An off-centre donor in a parabolic well and a parallel magnetic field

The confinement has ω_x = 1, and B = 0.25 lies along z. In effective atomic units and without spin, H = ½(p + A)² + ½(x − 2)² − 1/r, with A = (0, 0.25x, 0). Enclose E, the lowest level with even parity under z → −z, in the 3D continuum.

Bounds, including intermediate ones, are rounded outwards (lower ones down, upper ones up), and each ε up to which W ≥ 0 is proved is rounded down. Gaps and percentages come from the printed numbers.

Expanded, H = H₀ − 1/r with H₀ = ½p² + 0.53125x² − 2x + 0.25x p_y + 2. Its normal modes have Ω⁴ − 1.0625Ω² = 0, or Ω = 0 and 1.0308, and motion along z is free. So its spectrum in the sector starts at E₀ ≈ 0.5154.

By the diamagnetic inequality, 0.425(p + A)² − 1/r ≥ −0.5/0.85. The rest of H is at least 0.1945, so E ≥ −0.3938. Giving 0.3p² to the attraction puts its level n = 1 at −0.5/0.6. Then H₀ − 0.3p² has Ω⁴ − 0.425Ω² = 0, or Ω = 0 and 0.6519; and a classical minimum of −6/29, so it's at least 0.1190. Together, E ≥ −0.7144. From above, the trial function e^(−λr) with nℓ, m = 1s, 0 has ⟨H⟩ = 0.5λ² − λ + 2 + 0.53125/λ², and λ = 1.4 gives E ≤ 1.8511.

To prove E ≥ ε, show that H − ε has no negative eigenvalue. For a share t of the kinetic energy, write H − ε = [t(p² + λ²)/2 − 1/r] + W. The bracket is diagonal in the Sturmians, which are Coulomb functions with the common exponent λ and ⟨1/r⟩ = 1. Its entries are tλn − 1, with n = radial nodes + ℓ + 1, so only the first few are negative. If W ≥ 0, then W ≥ WP(PWP)⁻¹PW for any projector P (Aronszajn), and with P on a few Sturmians that leaves a finite matrix. For one function φ, with w = ⟨s, Wφ⟩ on each Sturmian s, the determinant changes sign, so that one negative eigenvalue is lifted, if ⟨φ, Wφ⟩ + Σw²/(tλn − 1) < 0. Sturmians left out of a table have w = 0.

Take t = 0.29, λ = 2 and ε = −0.2. Then H₀ − 0.145p² has Ω⁴ − 0.754375Ω² = 0, or Ω = 0 and 0.8685476; and a classical minimum of −58/1107, so it's at least 0.38187. That is at least ε + tλ²/2 = 0.38, so W ≥ 0. For the single Sturmian φ with nℓ, m = 1s, 0,
  Wφ = [1.42/r + 0.2 + 0.53125x² − 2x + 0.25x p_y]φ.
The table has each operator's element between s and φ at λ = 1. By scaling, w is their sum with the weights 0.2/2 = 0.1, 0.53125/2³ ≈ 0.066406, −2/2² = −0.5 and 0.25/2 = 0.125, plus 1.42 for s = φ.
s (nℓ, m) | overlap | x² | x | x p_y | w | tλn − 1 | w²/(tλn − 1)
1s, 0 | 1 | 1 | 0 | 0 | 1.586 | −0.42 | −5.989
2s, 0 | −√2/2 | −3√2/2 | 0 | 0 | −0.2116 | 0.16 | 0.2798
2p, 1 | 0 | 0 | −1 | 0 | 0.5000 | 0.16 | 1.563
2p, −1 | 0 | 0 | 1 | 0 | −0.5000 | 0.16 | 1.563
3s, 0 | 0 | √3 | 0 | 0 | 0.1150 | 0.74 | 0.01787
3p, 1 | 0 | 0 | 1/2 | 0 | −0.2500 | 0.74 | 0.08446
3p, −1 | 0 | 0 | −1/2 | 0 | 0.2500 | 0.74 | 0.08446
3d, 2 | 0 | 3/2 | 0 | 1/2 | 0.1621 | 0.74 | 0.03551
3d, 0 | 0 | −√6/2 | 0 | 0 | −0.08133 | 0.74 | 0.0089
3d, −2 | 0 | 3/2 | 0 | −1/2 | 0.03711 | 0.74 | 0.0019
4s, 0 | 0 | −1/2 | 0 | 0 | −0.03320 | 1.32 | 8.4e-4
4d, 2 | 0 | −√6/4 | 0 | 0 | −0.04067 | 1.32 | 0.0013
4d, 0 | 0 | 1/2 | 0 | 0 | 0.03320 | 1.32 | 8.4e-4
4d, −2 | 0 | −√6/4 | 0 | 0 | −0.04067 | 1.32 | 0.0013
The last column and ⟨φ, Wφ⟩ = 1.586 add up to −0.76 < 0. That lifts the bracket's only negative entry, so E ≥ −0.2.

Now P takes all Sturmians with n ≤ N. The upper bound is Rayleigh–Ritz's in the same shells, with its own λ, and both are checked in interval arithmetic.
N | functions | λ | t | lower | upper | gap/binding | seconds, given λ
1 | 1 | 2 | 0.29 | −0.20 | 1.9 | 7.0 | 0.02
2 | 4 | 1.8 | 0.23 | 0.04 | 0.67 | 2.1 | 0.02
3 | 10 | 1.8 | 0.19 | 0.126 | 0.41 | 0.95 | 0.02
5 | 35 | 1.8 | 0.17 | 0.168 | 0.281 | 0.38 | 0.03
7 | 84 | 1.8 | 0.16 | 0.189 | 0.236 | 0.16 | 0.05
10 | 220 | 2 | 0.128 | 0.206 | 0.2201 | 0.047 | 0.5
14 | 560 | 2.5 | 0.085 | 0.2145 | 0.2168 | 0.0077 | 2
With E₀ ≈ 0.51539, the binding energy obeys 0.2985 ≤ E₀ − E ≤ 0.3009, and relative gaps use its lower end. The earlier lower bounds fall short of the best upper one by 205% (diamagnetic inequality), 312% (shared kinetic energy) and 140% (one-function projection).

Keeping only the lowest angular momenta, at N = 10 and the same λ, with t searched afresh:
max ℓ | its weight in ψ at N = 14 (uncertified) | lower | upper
0 | 0.2647 | −0.15 | 1.9
1 | 0.4149 | 0.05 | 0.60
2 | 0.2226 | 0.128 | 0.34
3 | 0.0582 | 0.167 | 0.267
4 | 0.0197 | 0.185 | 0.246

At N = 10 and λ = 2, a small t leaves more Sturmians with tλn < 1, and a large t makes W ≥ 0 fail sooner:
t | 1/(tλ) | W ≥ 0 is proved up to ε = | lower
0.01 | 50.0 | 0.4915 | none found
0.03 | 16.7 | 0.4437 | none found
0.07 | 7.14 | 0.3475 | 0.145
0.128 | 3.91 | 0.2067 | 0.206
0.25 | 2.00 | −0.0963 | −0.097

The best Ritz function's moments (uncertified), with the first trial's in brackets, are ⟨1/r⟩ ≈ 0.414 (1.40), ⟨x²⟩ ≈ 3.95 (0.510), ⟨y²⟩ ≈ 2.70 (0.510), ⟨z²⟩ ≈ 2.78 (0.510), ⟨x⟩ ≈ 1.85 (0) and ⟨L_z⟩ ≈ −0.777 (0).

Varying B:
B | E₀ | binding at least | at most
0.0875 | 0.5019 | 0.2964 | 0.3004
0.175 | 0.5076 | 0.2970 | 0.3015
0.25 | 0.5154 | 0.2985 | 0.3009
0.35 | 0.5297 | 0.2990 | 0.3066